An interlayer exciton

The carriers' planes are d = 5 apart, so v = 1/√(r² + 25). In excitonic units the relative motion in the continuum plane has H = −½∇² + V, with V = −v. Enclose E, the lowest level with angular momentum m = 0.

Bounds are rounded outwards (lower ones down, upper ones up), and coefficients so as to lower each tangent and raise the parabola. Gaps and percentages come from the printed numbers.

Near 0, v ≈ 0.2 − 0.004r², and far out v ≈ 1/r − 12.5/r³. Since V ≥ −1/r, the Coulomb level with no nodes, n = 1/2, gives E ≥ −1²/(2·0.5²) = −2. V is convex in 1/r, so it lies above its tangent at r = 2.6, −0.1397 − 0.0982/r. Hence E ≥ −0.1397 − 0.0982²/(2·0.5²) ≥ −0.159. V is concave in r², so it lies below the parabola −0.1857 + 0.00185r² that touches at r = 4.1. Its frequency is ω = √0.0037, so E ≤ −0.1857 + ω ≤ −0.1248.

The positive function ψ = (r + 5.3)^(2.703) exp(−0.51r) has
  Hψ/ψ = V − 0.13005 + 1.63353/(r + 5.3) − 2.3016045/(r + 5.3)².
Interval arithmetic shows that this exceeds −0.139 everywhere, so by Barta's theorem E does too.
Some values, each from the unrounded v:
r | r·v | V | tangent | parabola | Hψ/ψ
0.1 | 0.0200 | −0.200 | −1.12 | −0.186 | −0.106
0.4 | 0.0797 | −0.199 | −0.385 | −0.185 | −0.114
1 | 0.196 | −0.196 | −0.238 | −0.184 | −0.125
2 | 0.371 | −0.186 | −0.189 | −0.178 | −0.135
3 | 0.514 | −0.171 | −0.172 | −0.169 | −0.138
4 | 0.625 | −0.156 | −0.164 | −0.156 | −0.137
6 | 0.768 | −0.128 | −0.156 | −0.119 | −0.132
10 | 0.894 | −0.0894 | −0.150 | −7.00e-4 | −0.123
20 | 0.970 | −0.0485 | −0.145 | 0.554 | −0.118

Temple's E ≥ ⟨H⟩ − variance/(ρ − ⟨H⟩) needs a floor ρ under all but one level of m = 0. The tangent at r = 5.5, with n = 3/2, gives −0.0609 − 0.4052²/(2·1.5²) ≥ −0.0974. That is used as ρ. The trial φ = (1 + 0.35r)exp(−0.35r) has Hφ = (0.1225 − 0.0214375r)exp(−0.35r) + Vφ, so ⟨H⟩ ≈ 0.0204 − 0.1523 = −0.1319, the first term being kinetic, with variance 1.37e-4. Subtracting 1.37e-4/0.0345 gives E ≥ −0.1359.

Lehmann's and Ritz's bounds from (1 + αr)exp(−αr), with a geometric sequence of α chosen afresh in each row. The moments (uncertified) are Ritz's, and the variance is that of the mixture with the highest Temple bound. Gaps are relative to the binding at the best upper bound.
functions | first α | ratio | ⟨r⟩ | ⟨v⟩ | variance | lower | upper | gap/binding | seconds, given the α
1 | 0.35 | – | 4.44 | 0.152 | 1.4e-4 | −0.1359 | −0.1319 | 0.030 | 0.01
2 | 0.46 | 1.3 | 3.99 | 0.158 | 4.7e-6 | −0.13313 | −0.13299 | 0.0011 | 0.01
3 | 0.46 | 1.5 | 3.97 | 0.158 | 5.1e-7 | −0.133026 | −0.133011 | 1.1e-4 | 0.02
5 | 0.5 | 1.2 | 3.95 | 0.158 | 6.5e-9 | −0.13301640 | −0.13301623 | 1.3e-6 | 0.02
8 | 0.5 | 1.2 | 3.95 | 0.158 | 1.8e-12 | −0.133016239167 | −0.133016239122 | 3.4e-10 | 0.03

So −0.133016239167 ≤ E ≤ −0.133016239122. Half of the variance comes from r < 4.1 with one function, and from r < 17 with 8. Relative to the binding energy, the earlier lower bounds fall short of the best upper one by 1400% (Coulomb), 20% (tangent) and 4.5% (Barta).

Some low levels:
m, level | tangent | parabola | lower | upper
0, 1 | −0.159 | −0.1248 | −0.13302 | −0.13301
1, 1 | −0.0974 | −0.0754 | −0.08563 | −0.08562
0, 2 | −0.0974 | −0.0455 | −0.06290 | −0.06289
2, 1 | −0.0587 | −0.0455 | −0.05425 | −0.05424
1, 2 | −0.0587 | −0.0287 | −0.04467 | −0.04466
0, 3 | −0.0587 | −0.01927 | −0.03524 | −0.03523
So 2p lies at least 0.0227 below 2s, with which 1/r makes it degenerate. The first two s levels' upper bounds give binding energies in the ratio 2.1, against 9 for 1/r.